Effective mass along ∇x from the ground state's density, in a hexagonal lattice with plane group p31m

In the infinite continuum, H = −∇² + (∇²√ρ)/√ρ has ground state √ρ, where

ρ = 1 − 0.15 C₁ − 0.2 C₂
C₁ = cos(2x − y) + cos(x − 2y) + cos(x + y)
C₂ = sin(3x − 2y) + sin(3x − y) − sin(2x − 3y) − sin(2x + y) − sin(x − 3y) − sin(x + 2y)

The coordinates are the phases of the reciprocal basis vectors, in which ∇² = ∂x² + ∂x∂y + ∂y². For small k along ∇x the lowest band is φ|k|². Bound φ = m/m*, which is also a mean-field condensate's superfluid fraction at this density.

Bounds are rounded outwards (lower ones down, upper ones up). Percentages come from the printed numbers.

For periodic u, the state √ρ exp(iκ(x + u)) has energy κ²J, where J = ⟨ρ|∇(x + u)|²⟩ is a mean over the cell. The best u is exact to order κ², so φ = min J. Subdividing the cell proves 0.17 ≤ ρ ≤ 1.98, so φ ≥ 0.17. By Cauchy–Schwarz, any conserved current also gives a lower bound. A uniform one gives φ ≥ 1/⟨1/ρ⟩ ≥ 0.83. At fixed x, ρ averages to 1, so no u(x) improves on φ ≤ 1.

Any u has a residual r = ∇·ρ∇(x + u), and correcting it would lower J by exactly ⟨r (−∇·ρ∇)⁻¹ r⟩. Replacing ρ there by its extremes puts the minimum between J − R/0.17 and J − R/1.98, where R = ⟨r (−∇²)⁻¹ r⟩. These 32 waves are needed, with −∇²f = tf:

wave | t | mean square
f₁ = sin(2x − y) + sin(x + y) | 3 | 1
f₂ = cos(3x − y) − cos(2x + y) | 7 | 1
f₃ = cos(3x − 2y) − cos(x + 2y) | 7 | 1
f₄ = cos(2x − 3y) − cos(x − 3y) | 7 | 1
f₅ = sin x | 1 | 1/2
f₆ = cos y − cos(x − y) | 1 | 1
f₇ = sin y + sin(x − y) | 1 | 1
f₈ = cos 2y − cos(2x − 2y) | 4 | 1
f₉ = sin(3x − y) + sin(2x + y) | 7 | 1
f₁₀ = sin(3x − 2y) + sin(x + 2y) | 7 | 1
f₁₁ = sin(2x − 3y) − sin(x − 3y) | 7 | 1
f₁₂ = sin 3x | 9 | 1/2
f₁₃ = sin 3y + sin(3x − 3y) | 9 | 1
f₁₄ = sin(4x − 2y) + sin(2x + 2y) | 12 | 1
f₁₅ = cos(4x − y) − cos(3x + y) | 13 | 1
f₁₆ = cos(4x − 3y) − cos(x + 3y) | 13 | 1
f₁₇ = cos(3x − 4y) − cos(x − 4y) | 13 | 1
f₁₈ = sin 4x | 16 | 1/2
f₁₉ = cos 4y − cos(4x − 4y) | 16 | 1
f₂₀ = sin 4y + sin(4x − 4y) | 16 | 1
f₂₁ = cos(5x − 2y) − cos(3x + 2y) | 19 | 1
f₂₂ = cos(5x − 3y) − cos(2x + 3y) | 19 | 1
f₂₃ = cos(3x − 5y) − cos(2x − 5y) | 19 | 1
f₂₄ = sin(5x − y) + sin(4x + y) | 21 | 1
f₂₅ = sin(5x − 4y) + sin(x + 4y) | 21 | 1
f₂₆ = sin(4x − 5y) − sin(x − 5y) | 21 | 1
f₂₇ = sin 5x | 25 | 1/2
f₂₈ = sin 5y + sin(5x − 5y) | 25 | 1
f₂₉ = sin(6x − 3y) + sin(3x + 3y) | 27 | 1
f₃₀ = sin(6x − 2y) + sin(4x + 2y) | 28 | 1
f₃₁ = sin(6x − 4y) + sin(2x + 4y) | 28 | 1
f₃₂ = sin(4x − 6y) − sin(2x − 6y) | 28 | 1

∇x·∇C₁ = −1.5 f₁ and ∇x·∇C₂ = 2.5 f₂ + 2 f₃ − 0.5 f₄. So u = 0 has r = 0.225 f₁ − 0.5 f₂ − 0.4 f₃ + 0.1 f₄ and R = 0.225²×1/3 + 0.5²×1/7 + 0.4²×1/7 + 0.1²×1/7 ≈ 0.076875, giving 0.547 ≤ φ ≤ 0.962, which gains nothing from below. Next vary u in f₁, f₂, f₃ and f₄.

−∇·(C₁∇f₁) = (3/4) f₁ + (9/2) f₁₂ + (9/4) f₁₃ + 3 f₁₄
−∇·(C₂∇f₁) = (3/4) f₃ + (3/4) f₄ + (3/4) f₆ − (9/4) f₁₅ + (9/4) f₁₇ − 3 f₁₉ − (15/4) f₂₁ − (15/4) f₂₂
−∇·(C₁∇f₂) = −(11/4) f₂ − 2 f₈ + (17/4) f₁₆ + (23/4) f₂₁
−∇·(C₂∇f₂) = −(1/4) f₇ + (7/4) f₁₀ + (7/4) f₁₁ + 3 f₁₄ − 4 f₂₀ − (21/4) f₂₄ − (21/4) f₂₅ − (25/2) f₂₇ + (27/4) f₂₉ + 7 f₃₀
−∇·(C₁∇f₃) = (11/4) f₄ − (5/4) f₆ + (17/4) f₁₅ − 5 f₁₉ + (23/4) f₂₂
−∇·(C₂∇f₃) = (3/4) f₁ + (1/4) f₇ + (7/4) f₉ − (7/4) f₁₁ − 8 f₁₈ − (21/4) f₂₄ − (21/4) f₂₆ − (25/4) f₂₈ + (27/4) f₂₉ + 7 f₃₁
−∇·(C₁∇f₄) = (11/4) f₃ − (5/4) f₆ + 2 f₈ − (17/4) f₁₇ − 5 f₁₉ + (23/4) f₂₃
−∇·(C₂∇f₄) = (3/4) f₁ + (1/2) f₅ − (7/4) f₉ + (7/4) f₁₀ − 3 f₁₄ − 4 f₂₀ + (21/4) f₂₅ − (21/4) f₂₆ + (25/4) f₂₈ − 7 f₃₂

With coefficients c₁, c₂, c₃ and c₄, J = 1 − 0.45 c₁ + c₂ + 0.8 c₃ − 0.2 c₄ + 2.8875 c₁² − 0.3 c₁c₃ − 0.3 c₁c₄ + 7.4125 c₂² + 7 c₃² − 0.825 c₃c₄ + 7 c₄². Near its minimum, u = 0.076 f₁ − 0.067 f₂ − 0.055 f₃ + 0.013 f₄ has J ≈ 0.9261 and
r = −0.00075 f₁ − 0.0033625 f₂ + 0.0017625 f₃ − 0.0022875 f₄ + 0.0013 f₅ + 0.019275 f₆ + 0.0006 f₇ + 0.024 f₈ − 0.0238 f₉ − 0.0189 f₁₀ − 0.0042 f₁₁ + 0.0513 f₁₂ + 0.02565 f₁₃ − 0.0138 f₁₄ − 0.0692625 f₁₅ − 0.0427125 f₁₆ + 0.0259125 f₁₇ + 0.088 f₁₈ − 0.0141 f₁₉ + 0.0432 f₂₀ − 0.1147875 f₂₁ − 0.1044375 f₂₂ + 0.0112125 f₂₃ + 0.1281 f₂₄ + 0.084 f₂₅ + 0.0441 f₂₆ + 0.1675 f₂₇ + 0.085 f₂₈ − 0.1647 f₂₉ − 0.0938 f₃₀ − 0.077 f₃₁ − 0.0182 f₃₂.
Then R ≈ 0.00670 (its largest parts being 15% from f₂₉, 12% from f₂₄ and 10% from f₂₁), so 0.886 ≤ φ ≤ 0.923. The best u has the symmetry of ∇x·∇ρ, and all such waves up to a cutoff give:

symmetrized waves in u | J ≤ | φ ≥ | φ ≤ | width/(1 − φ) | time
14 with t ≤ 7 | 0.926 | 0.888 | 0.923 | 43% | 6 ms
34 with t ≤ 19 | 0.923 | 0.898 | 0.921 | 28% | 2 ms
78 with t ≤ 43 | 0.9185 | 0.9158 | 0.9183 | 3.0% | 6 ms
175 with t ≤ 97 | 0.91788 | 0.91768 | 0.91786 | 0.22% | 8 ms
376 with t ≤ 211 | 0.9178236 | 0.9178161 | 0.9178230 | 0.0084% | 19 ms

So 1.0895346 ≤ m*/m ≤ 1.0895429. Second order in ρ − 1 gives 1 − 0.076875, which is provably too high, by about 6.5% of 1 − φ.

Changing the modulation gives:

ρ | second order | certified φ
1 − 0.075 C₁ − 0.1 C₂ | 0.9808 | [0.9807, 0.9808]
1 + 0.075 C₁ + 0.1 C₂ | 0.9808 | [0.9798, 0.9799]
1 − 0.2 C₂ | 0.9400 | [0.9334, 0.9335]
1 − 0.15 C₁ | 0.9831 | [0.9820, 0.9821]